Bottom of the lowest band, from local energies, in a rhombohedral lattice with space group R3̄c

A particle in the infinite continuum has H = −∇² + V, where

V = −0.2 C₁ − 0.1 C₂
C₁ = cos(x − 2z) + cos(y + 2z) + cos(x − y + 2z)
C₂ = [sin(2x − y) − sin(x − 2y) − sin(x + y)] sin 3z

The coordinates are the phases bᵢ·r of the conventional cell's reciprocal basis, so ∇² = ∂x² + ∂x∂y + ∂y² + 0.25∂z², with energies in units of ħ²b₁²/2m. Reciprocal vectors G = (h, j, l) have integer entries with j + l − h divisible by 3, and |G|² = h² + hj + j² + 0.25l². Bound the least energy E₀, which is measured from V's mean.

Bounds and percentage ranges are rounded outwards (lower limits down, upper ones up). Percentages come from the printed numbers.

Term by term V ≥ −(0.2×3 + 0.1×3) = −0.9, and subdividing the cell proves V ≥ v = −0.601. To improve on E₀ ≥ −0.601, write H = (∇ + ∇S)†·(∇ + ∇S) + ε, with S real and periodic. Here ε = V + ∇²S − |∇S|² is the local energy of exp(−S). The first term is nonnegative and annihilates exp(−S), so min ε ≤ E₀ ≤ max ε (Barta).

Build S from C₁ and C₂. Each symmetrized wave C below has −∇²C = tC, so its coefficient in ∇Cᵢ·∇Cⱼ is that in CᵢCⱼ times (tᵢ + tⱼ − t)/2.

wave | t | size at most
C₁ | 2 | 3
C₂ | 5.25 | 3
C₃ = cos(2x − y) + cos(x − 2y) + cos(x + y) | 3 | 3
C₄ = cos(x + 4z) + cos(y − 4z) + cos(x − y − 4z) | 5 | 3
C₅ = cos(3x − 2y − z) − cos(3x − y + z) − cos(2x − 3y − z) + cos(2x + y + z) + cos(x − 3y + z) − cos(x + 2y − z) | 7.25 | 6
C₆ = cos(2x − 4z) + cos(2y + 4z) + cos(2x − 2y + 4z) | 8 | 3
C₇ = cos 3x + cos 3y + cos(3x − 3y) | 9 | 3
C₈ = cos 6z | 9 | 1
C₉ = cos(4x − 2y) + cos(2x − 4y) + cos(2x + 2y) | 12 | 3
C₁₀ = [cos(2x − y) + cos(x − 2y) + cos(x + y)] cos 6z | 12 | 3
C₁₁ = cos(3x − 2y + 5z) − cos(3x − y − 5z) − cos(2x − 3y + 5z) + cos(2x + y − 5z) + cos(x − 3y − 5z) − cos(x + 2y + 5z) | 13.25 | 6
C₁₂ = cos(3x + 6z) + cos(3y − 6z) + cos(3x − 3y − 6z) | 18 | 3
C₁₃ = cos(3x − 6z) + cos(3y + 6z) + cos(3x − 3y + 6z) | 18 | 3
C₁₄ = [cos(4x − 2y) + cos(2x − 4y) + cos(2x + 2y)] cos 6z | 21 | 3

C₁² = 3/2 + C₃ + C₄ + (1/2) C₆, so |∇C₁|² = 3 + (1/2) C₃ − (1/2) C₄ − C₆
C₁C₂ = (1/4) C₅ − (1/4) C₁₁, so ∇C₁·∇C₂ = (3/4) C₁₁
C₂² = 3/4 − (1/2) C₃ + (1/2) C₇ − (3/4) C₈ − (1/4) C₉ + (1/2) C₁₀ − (1/4) C₁₂ − (1/4) C₁₃ + (1/4) C₁₄, so |∇C₂|² = 63/16 − (15/8) C₃ + (3/8) C₇ − (9/16) C₈ + (3/16) C₉ − (3/8) C₁₀ + (15/16) C₁₂ + (15/16) C₁₃ − (21/16) C₁₄

For S = s₁C₁ + s₂C₂, ε has mean −3 s₁² − 3.9375 s₂², and its terms include C₁ times −0.2 − 2 s₁ and C₂ times −0.1 − 5.25 s₂.

The coefficients −0.1 and −2/105 would make ∇²S cancel V. Tuned for a term-by-term estimate, S = −0.1 C₁ − 0.019 C₂ gives
ε = −0.0314214375 − 0.00025 C₂ − 0.004323125 C₃ + 0.005 C₄ + 0.01 C₆ − 0.000135375 C₇ + 0.0002030625 C₈ − 0.0000676875 C₉ + 0.000135375 C₁₀ − 0.00285 C₁₁ − 0.0003384375 C₁₂ − 0.0003384375 C₁₃ + 0.0004738125 C₁₄.
The waves add up to at most 0.08049 in size, so E₀ ≥ −0.1120.

Tuned for the true minimum, S = −0.093 C₁ − 0.018 C₂ gives
ε = −0.02722275 − 0.014 C₁ − 0.0055 C₂ − 0.003717 C₃ + 0.0043245 C₄ + 0.008649 C₆ − 0.0001215 C₇ + 0.00018225 C₈ − 0.00006075 C₉ + 0.0001215 C₁₀ − 0.002511 C₁₁ − 0.00030375 C₁₂ − 0.00030375 C₁₃ + 0.00042525 C₁₄.
Subdivision proves −0.0836 ≤ ε ≤ 0.043 everywhere.

Since min ε is concave in S, it can be maximized numerically, and then proved by subdivision. The listed waves join S in order of their terms' sizes in the last ε above. The shortfall is measured from the upper end of −0.03128 ≤ E₀ ≤ −0.03127, which Ritz's method and a Schur complement give in 549 fully symmetric functions (the ground state is positive, so it has that symmetry).

waves in S | rounded coefficients of C₁, C₂ | E₀ ≥ | relative shortfall | time
C₁ and C₂ | −0.094, −0.018 | −0.0836 | 167% | 55 ms
+ C₆, C₁₁ | −0.099, −0.019 | −0.0478 | 53% | 1.6 s
+ C₃, C₄, C₁₄ | −0.099, −0.019 | −0.0350 | 12% | 2.9 s
+ C₅, C₇, C₈, C₉, C₁₀, C₁₂, C₁₃ | −0.100, −0.019 | −0.0327 | 4.6% | 0.9 s

Add one wave to C₁ and C₂ and optimize again, for six of the twelve others. C₃ with a rounded coefficient of −0.0028 gives E₀ ≥ −0.0592 (removing 47% of the shortfall), C₄ with 0.0017 gives −0.0591 (47%), C₆ with 0.0016 gives −0.0492 (66%), C₁₂ with 0.00025 gives −0.0759 (15%) and C₁₄ with 0.00025 gives −0.0749 (17%). C₁₁ removes little or nothing.

Second-order perturbation theory gives −0.2²×(3/2)/2 − 0.1²×(3/4)/5.25 ≈ −0.031429, which is provably too low, by 0.47% to 0.51% of |E₀|.